Ground-state bootstrap of a Fermi–Pasta–Ulam–Tsingou chain with fixed ends

On the whole of ℝ³, with ħ = 1, H = ½(p_x² + p_y² + p_z²) + V and
  V = −0.5[x² + (y − x)² + (z − y)² + z²] + 0.25[x⁴ + (y − x)⁴ + (z − y)⁴ + z⁴] + 2x².
Bound the ground energy E₀ on both sides.

Bounds, including derived ones, are rounded outwards (lower ones down, upper ones up). Widths, growth factors and percentages come from the printed numbers, and keep two significant digits.

Expanded, V = 0.5x⁴ − x³y + 1.5x²y² − xy³ + 0.5y⁴ − y³z + 1.5y²z² − yz³ + 0.5z⁴ + x² + xy − y² + yz − z². The ground state is invariant under (x, y, z) → (−x, −y, −z). The partial derivatives of V are
  V_x = 2x³ − 3x²y + 3xy² − y³ + 2x + y
  V_y = −x³ + 3x²y − 3xy² + 2y³ − 3y²z + 3yz² − z³ + x − 2y + z
  V_z = −y³ + 3y²z − 3yz² + 2z³ + y − 2z
Stationarity, ⟨[H, O]⟩ = 0, gives
  O = xp_x: ⟨p_x²⟩ = 2⟨x⁴⟩ − 3⟨x³y⟩ + 3⟨x²y²⟩ − ⟨xy³⟩ + 2⟨x²⟩ + ⟨xy⟩
  O = yp_y: ⟨p_y²⟩ = −⟨x³y⟩ + 3⟨x²y²⟩ − 3⟨xy³⟩ + 2⟨y⁴⟩ − 3⟨y³z⟩ + 3⟨y²z²⟩ − ⟨yz³⟩ + ⟨xy⟩ − 2⟨y²⟩ + ⟨yz⟩
  O = zp_z: ⟨p_z²⟩ = −⟨y³z⟩ + 3⟨y²z²⟩ − 3⟨yz³⟩ + 2⟨z⁴⟩ + ⟨yz⟩ − 2⟨z²⟩
  O = xp_y − yp_x: −⟨x⁴⟩ + ⟨x³y⟩ − ⟨xy³⟩ − 3⟨xy²z⟩ + 3⟨xyz²⟩ − ⟨xz³⟩ + ⟨y⁴⟩ + ⟨x²⟩ − 4⟨xy⟩ + ⟨xz⟩ − ⟨y²⟩ = 0
  O = xp_z − zp_x: −2⟨x³z⟩ + 3⟨x²yz⟩ − ⟨xy³⟩ − 3⟨xyz²⟩ + 2⟨xz³⟩ + ⟨y³z⟩ + ⟨xy⟩ − 4⟨xz⟩ − ⟨yz⟩ = 0
So E₀ = ⟨ε⟩, with ε = 1.5x⁴ − 3x³y + 4.5x²y² − 3xy³ + 1.5y⁴ − 3y³z + 4.5y²z² − 3yz³ + 1.5z⁴ + 2x² + 2xy − 2y² + 2yz − 2z².

Every state has ⟨O†O⟩ ≥ 0, and the ground state also has ⟨O†[H, O]⟩ ≥ 0, as O cannot lower its energy. For O = ∂_x + W, with a polynomial W, these are ⟨P⟩ ≥ 0 and ⟨N⟩ ≥ 0, where
  P = xV_x + W² − W_x, N = ½V_xx − 2WV_x + 0.5|∇W|², and likewise in the other variables.

From below:
  O = ∂_x + 1.7x − 0.1y: P₁ = 2x⁴ − 3x³y + 3x²y² − xy³ + 4.89x² + 0.66xy + 0.01y² − 1.7
  O = ∂_y − 0.1x + 0.7y − 0.2z: P₂ = −x³y + 3x²y² − 3xy³ + 2y⁴ − 3y³z + 3y²z² − yz³ + 0.01x² + 0.86xy + 0.04xz − 1.51y² + 0.72yz + 0.04z² − 0.7
  O = ∂_z − 0.2y + 0.6z: P₃ = −y³z + 3y²z² − 3yz³ + 2z⁴ + 0.04y² + 0.76yz − 1.64z² − 0.6
  ε − 0.5P₁ − 0.5P₂ − 0.5P₃ = 0.5x⁴ − x³y + 1.5x²y² − xy³ + 0.5y⁴ − y³z + 1.5y²z² − yz³ + 0.5z⁴ − 0.45x² + 1.24xy − 0.02xz − 1.27y² + 1.26yz − 1.2z² + 1.5
This equals 0.47 + vᵀGv, where the positive pivots of G's Gaussian elimination show that it is a sum of squares:
  v = (z², yz, y², xz, xy, x², 1), G = [0.5, −0.5, 0.345, 0, −0.115, −0.072, −0.6; −0.5, 0.81, −0.5, 0.115, 0.055, 0.063, 0.63; 0.345, −0.5, 0.5, −0.055, −0.5, 0.162, −0.635; 0, 0.115, −0.055, 0.144, −0.063, 0, −0.01; −0.115, 0.055, −0.5, −0.063, 1.176, −0.5, 0.62; −0.072, 0.063, 0.162, 0, −0.5, 0.5, −0.225; −0.6, 0.63, −0.635, −0.01, 0.62, −0.225, 1.03], pivots ≈ 0.50, 0.31, 0.18, 0.10, 0.025, 0.25, 0.023
Hence E₀ ≥ 0.47.

From above:
  O = ∂_x + 2.8x + 0.1y: N₄ = −11.2x⁴ + 16.4x³y − 16.2x²y² + 5xy³ + 0.2y⁴ − 8.2x² − 9xy + 1.3y² + 4.925
  O = ∂_y + 0.1x + 2.6y − 0.1z: N₅ = 0.2x⁴ + 4.6x³y − 0.2x³z − 15x²y² + 0.6x²yz + 15.2xy³ − 0.6xyz² + 0.2xz³ − 10.4y⁴ + 16y³z − 16.2y²z² + 5.8yz³ − 0.2z⁴ + 1.3x² − 7.8xy + 13.4y² − 8.6yz + 1.7z² + 2.39
  O = ∂_z − 0.1y + 2.5z: N₆ = −0.2y⁴ + 5.6y³z − 15.6y²z² + 15.4yz³ − 10z⁴ + 1.7y² − 8.4yz + 13z² + 2.13
  −ε − 0.18N₄ − 0.18N₅ − 0.16N₆ = 0.48x⁴ − 0.78x³y + 0.036x³z + 1.116x²y² − 0.108x²yz − 0.636xy³ + 0.108xyz² − 0.036xz³ + 0.368y⁴ − 0.776y³z + 0.912y²z² − 0.508yz³ + 0.136z⁴ − 0.758x² + 1.024xy − 0.918y² + 0.892yz − 0.386z² − 1.6575
This equals −2.4 + vᵀGv:
  v = (z², yz, y², xz, xy, x², 1), G = [0.136, −0.254, 0.15, −0.018, −0.01, −0.024, −0.193; −0.254, 0.612, −0.388, 0.064, 0.04, −0.03, 0.446; 0.15, −0.388, 0.368, −0.04, −0.318, 0.17, −0.459; −0.018, 0.064, −0.04, 0.048, −0.024, 0.018, 0; −0.01, 0.04, −0.318, −0.024, 0.776, −0.39, 0.512; −0.024, −0.03, 0.17, 0.018, −0.39, 0.48, −0.379; −0.193, 0.446, −0.459, 0, 0.512, −0.379, 0.7425], pivots ≈ 0.14, 0.14, 0.12, 0.039, 0.047, 0.24, 0.036
Hence E₀ ≤ 2.4.

Give weight 1 to x, y and z and weight 2 to each momentum. Both conditions, for all O up to a total weight, and stationarity, for products of two such O, form a semidefinite program in the moments. Its least and greatest ⟨H⟩ bound E₀, and its duals are checked exactly. The width between the bounds is relative to the zero-point energy, E₀ − min V ≈ 1.88.

constraints | free moments | lower | upper | width | seconds
⟨V⟩ with position moments only | 21 | −0.5389 | none | — | 0.02
weight 2, without ⟨O†[H, O]⟩ ≥ 0 | 18 | 0.56 | none | — | 0.03
weight 2 (13 operators) | 18 | 0.56 | 2.06 | 0.80 | 0.05
weight 3 (32 operators) | 52 | 1.340 | 1.52 | 0.096 | 0.3
weight 4 (71 operators) | 109 | 1.35390 | 1.3590 | 0.0027 | 3
weight 5 (140 operators) | 225 | 1.35404590 | 1.354068 | 1.2×10⁻⁵ | 42

Trial states give E₀ ≤ 1.50 (Hartree product) and E₀ ≤ 1.35404676 (24 oscillator states a variable). The bootstrap's upper bound passes the first at weight 4.

With constraints left out at weight 4, each bound's distance from the opposite end of the best interval, [1.35404590, 1.35404676], grows by the factor in brackets:

restriction | lower | upper
no O above weight 2 mixes variables | 1.13 (×1500) | 1.75 (×80)
⟨O†[H, O]⟩ ≥ 0 only to weight 3, stationarity kept | 1.340 (×96) | 1.52 (×33)
no O of weight 4 acts on x | 1.3527 (×9.2) | 1.390 (×7.3)
no O of weight 4 acts on y | 1.3494 (×32) | 1.439 (×17)
no O of weight 4 acts on z | 1.3466 (×51) | 1.435 (×16)

The same constraints bound other means. The further columns are uncertified.

mean of | certified at weight 4 | a loose optimum at weight 2, without ⟨O†[H, O]⟩ ≥ 0 | Hartree product state
x² | [0.24563, 0.24596] | 0.30 | 0.24
y² | [0.5105, 0.5164] | 0.83 | 0.36
z² | [0.5598, 0.5672] | 0.94 | 0.44
xy | [0.0528, 0.0539] | 0.058 | 0 within 10⁻⁴
yz | [0.1803, 0.1861] | 0.30 | 0 within 10⁻⁴
xz | [0.0245, 0.0256] | 0.036 | 0 within 10⁻⁴
x⁴ | [0.17584, 0.17629] | 0.092 | 0.16
p_x² | [1.0551, 1.0565] | 0.85 | 1.06

The variance of y is at least 0.51, so the dipole sum rule makes its polarizability at least 4 × 0.51² ≥ 1.040. A Gaussian with variances 0.24, 0.35 and 0.41 gives E₀ ≤ 1.527, above the best upper bound by 9.2% of the zero-point energy. The harmonic approximation min V + ½Σω, with min V ≈ −0.524 and ω ≈ 0.64, 1.17, 2.81, gives 1.786, which is provably too high.